Temple and Schur bounds for Cu₅ as a 5-site fragment of the triangular lattice

All 5 sites are Cu²⁺ (s = 1/2). H = Σ J Sᵢ·Sⱼ over 6 bonds (model values, cm⁻¹):
J = 40 on 1–2, 2–4, 3–4
J = 30 on 1–3, 3–5
J = −20 on 2–3
Bound E(S), the lowest energy of total spin S, and find the ground state's spin.

Bounds are rounded outwards (lower ones down, upper ones up), and the squared elements w and the terms of Schur's sum are rounded up. Errors and differences come from the printed numbers.

With S(…) summing spins, H is H₀ = −20 S₂·S₃ + 40 S(1,4)·S(2,3) plus V = −10 S₁·S₃ + 30 S₃·S₅. If S(1,4), S(2,3) and S(1,2,3,4) have spins a, b and c, H₀ has Kambe's levels ε = −20 a(a+1) − 30 b(b+1) + 20 c(c+1) + 15. Piece by piece,
  −10 S₁·S₃ ≥ −10×(1/2)×(1/2) = −2.5
  30 S₃·S₅ ≥ −30×(1/2)×(1/2 + 1) = −22.5
So V ≥ −2.5 − 22.5 = −25.

By Weyl, a sector's nth level is at least its nth ε − 25; ρ is this bound for n = 2. Its first Kambe state has ⟨H⟩ = η ≥ E, where each bond of V adds J × projection factors × the dot product of the groups it joins. V's squared elements w to other states follow from 6j symbols, and only nonzero ones are listed. Temple gives E ≥ η − Σw/(ρ − η) if η < ρ. The Schur complement gives E ≥ L if L < ρ and Σ w/(ε − 25 − L) ≤ η − L.

S = 1/2, 5 multiplets: (a, b, c) = (1, 1, 0) at ε = −85, (1, 1, 1) at −45, (0, 1, 1) at −5, (0, 0, 0) at 15, …
  η = −85 − 10×(1/2)×(1/2)×(−2) + 0 = −80, and ρ = −70.
  To (1, 1, 1) at −45: w = 30²×1/8 = 112.5
  To (0, 0, 0) at 15: w = 10²×3/16 = 18.75
  To (1, 0, 1) at 15: w = 30²×1/16 = 56.25
  Temple: E ≥ −80 − 187.5/10 ≥ −98.75.
  Schur: L = −87.43 works, as 112.5/17.43 + 18.75/77.43 + 56.25/77.43 ≤ 6.455 + 0.243 + 0.727 = 7.425 ≤ 7.43.

S = 3/2, 4 multiplets: (a, b, c) = (1, 1, 1) at ε = −45, (0, 1, 1) at −5, (1, 0, 1) at 15, (1, 1, 2) at 35.
  η = −45 − 10×(1/2)×(1/2)×(−1) + 30×(1/4)×(1/2) = −38.75, and ρ = −30.
  To (0, 1, 1) at −5: w = 10²×1/8 = 12.5
  To (1, 0, 1) at 15: w = (−2×10 + 30)²×1/32 = 3.125
  To (1, 1, 2) at 35: w = 30²×5/64 < 70.32
  Temple: E ≥ −38.75 − 85.945/8.75 ≥ −48.58.
  Schur: L = −41.33 works, as 12.5/11.33 + 3.125/31.33 + 70.32/51.33 ≤ 1.104 + 0.1 + 1.37 = 2.574 ≤ 2.58.

Diagonalization certifies −84.893 ≤ E(1/2) ≤ −84.892. Errors from that upper end, relative to η − E ≈ −80 + 84.892 = 4.892, with Schur and Ritz keeping the lowest Kambe states exactly:
  Weyl: ≥ −110 (513%)
  Temple: ≥ −98.75 (283%)
  1 state: ≥ −87.43 (52%), ≤ −80 (100%)
  2 states: ≥ −85.43 (11%), ≤ −83.37 (31%)
  3 states: ≥ −85.41 (11%), ≤ −83.38 (31%)
With the true second level, about −48.91, in place of ρ, Temple's formula would give −80 − 187.5/31.09 ≈ −86.03, an error of 23%.

For other spins Weyl gives E(5/2) ≥ 10 from (1, 1, 2). So S = 1/2 is lowest, by between −41.33 + 84.892 = 43.562 and −38.75 + 84.893 = 46.143 cm⁻¹.